Cluster expansion of a lattice gas on the hcp lattice: how to share the energy among clusters

The infinite hcp lattice consists of the integer points (x, y, z) with x − y ≡ 0 mod 3 for even z and x − y ≡ 1 mod 3 for odd z, with metric R² = x² + xy + y² + 2z². Each site has an occupation n = 0 or 1, and H = Σ V nᵢnⱼ + Σ W nᵢnⱼnₖ + Σ Y nᵢnⱼnₖnₗ − Σ μ nᵢ, counting each pair once, with couplings labelled by symmetry class. W₁ acts on every image of the equilateral triangle (0,0,0), (1,1,0), (−1,2,0) (1 per site). W₂ acts on every image of the equilateral triangle (0,0,0), (1,1,0), (1,0,1) (6 per site). W₃ acts on every image of the right triangle (0,0,0), (1,1,0), (0,2,1) (12 per site). Y acts on every image of the regular tetrahedron (2,−1,0), (0,0,0), (1,1,0), (1,0,1) (2 per site).

class | R² | example | pairs per site
1 | 3 | (0,0,0) to (1,1,0), Δz = 0 | 3
1′ | 3 | (0,0,0) to (1,0,1), Δz = ±1 | 3

Bound the ground-state energy per site, E₀, for (V₁, V₁′, W₁, W₂, W₃, Y, μ) = (4, −3, 1, −2, 1, 1, 12), (−4, 2, −1, 1, 1, 2, 38) and (8, 1, 1, 4, −1, −4, 35).

Lower bounds given as decimals are rounded down. Gaps come from the printed bounds.

With spatial averages θ = ⟨n⟩, P = ⟨nᵢnⱼ⟩, T = ⟨nᵢnⱼnₖ⟩ and U = ⟨nᵢnⱼnₖnₗ⟩, the energy per site is E = 3V₁P₁ + 3V₁′P₁′ + W₁T₁ + 6W₂T₂ + 12W₃T₃ + 2YU − μθ. If a cluster's energy ε averages to E over its symmetry images, then E₀ ≥ min ε. Equal shares divide each coefficient by the number of such terms in the cluster. Optimized shares, from a linear program, move weight between terms that are congruent under the lattice's symmetries. Consistent marginals also allow differences of congruent products that are not in H, which average to zero too. Every bound is checked exactly on all states. The clusters need not be nested, and a site's letter also stands for its value.

sites | cluster | terms in θ, P₁, P₁′, T₁, T₂, T₃, U | states up to symmetry
8 | a (1,0,−1), b (1,−2,0), c (2,−1,0), d (0,0,0), e (3,0,0), f (1,1,0), g (−1,2,0), k (1,0,1) | 8, 9, 6, 3, 6, 12, 2 | 60
10 | a (0,0,0), b (1,1,0), c (−1,2,0), d (0,−1,1), e (1,0,1), f (−1,1,1), g (0,2,1), k (0,0,2), l (1,1,2), m (−1,2,2) | 10, 11, 14, 3, 16, 24, 2 | 336
13 | a (1,0,−1), b (2,1,−1), c (0,2,−1), d (2,−1,0), e (0,0,0), f (3,0,0), g (1,1,0), k (−1,2,0), l (2,2,0), m (0,3,0), o (1,0,1), p (2,1,1), r (0,2,1) | 13, 18, 18, 3, 24, 36, 8 | 872

For (4, −3, 1, −2, 1, 1, 12), take particles only where x + y + z ≡ 0 mod 2 (4-site cell, space group Pmmn). Its moments (θ, P₁, P₁′, T₁, T₂, T₃, U) are (1/2, 1/6, 1/3, 0, 1/6, 0, 0), so E₀ ≤ −9. The table gives a lowest state of each cluster under equal shares, and its lower bounds. Gaps, in brackets, are relative to the ordering energy (a uniformly random configuration’s energy minus this one’s), −5 + 9 = 4. Consistent marginals gain nothing over optimized shares on these clusters.

sites | lowest state | equal | optimized
8 | 10110101 | −45/2 (338%) | −9
10 | 1011011101 | −11.680 (67%) | −9
13 | 0110011101011 | −901/78 (64%) | −9

So E₀ = −9. On 8 sites equal shares pick 10110101, which, averaged over the cluster's symmetries, gives ⟨cd⟩ = 1 but ⟨bc⟩ = 0, although these are congruent.

For (−4, 2, −1, 1, 1, 2, 38), take vacancies only at (2,−4,0), (1,−2,0), (−1,−1,0), (−3,0,0), (0,0,0), (6,0,0), (−2,1,0), (4,1,0), (−1,2,0), (2,2,0), (5,2,0), (0,3,0), (1,4,0), (4,4,0), (2,5,0), (−2,−3,1), (4,−3,1), (−4,−2,1), (5,−2,1), (3,−1,1), (7,3,1), (−3,5,1), (6,5,1), (−2,6,1), with periods (0,0,2), (11,−1,0), (1,10,0) (74-site cell, space group P-6). Its moments are (25/37, 19/37, 13/37, 1/2, 7/37, 7/37, 5/74), so E₀ ≤ −1965/74. Gaps, in brackets, are relative to the ordering energy, −145/8 + 1965/74 = 2495/296. Consistent marginals gain nothing over optimized shares on these clusters.

sites | lowest state | equal | optimized
8 | 01111110 | −83/2 (177%) | −109/4 (8.3%)
10 | 1111000111 | −32.955 (76%) | −161/6 (3.3%)
13 | 1111110111111 | −769/26 (36%) | −293/11 (0.98%)

So −293/11 ≤ E₀ ≤ −1965/74. On 8 sites equal shares pick 01111110, which gives ⟨b⟩ = 1 but ⟨a⟩ = 0.

For (8, 1, 1, 4, −1, −4, 35), take particles only where x + y ≡ 0 mod 2 (4-site cell, B19 order). Its moments are (1/2, 1/6, 1/6, 0, 0, 1/6, 0), so E₀ ≤ −15. Gaps, in brackets, are relative to the ordering energy, −77/8 + 15 = 43/8. Consistent marginals gain nothing over optimized shares on these clusters.

sites | lowest state | equal | optimized
8 | 11001111 | −287/12 (166%) | −15
10 | 0110110011 | −1355/77 (48%) | −15
13 | 0111100011011 | −710/39 (60%) | −15

So E₀ = −15. On 8 sites equal shares pick 11001111, which gives ⟨c⟩ = 1/3 but ⟨a⟩ = 1.

The linear programs for the two largest clusters took 0.2 s on 10 sites and 0.4 s on 13 sites.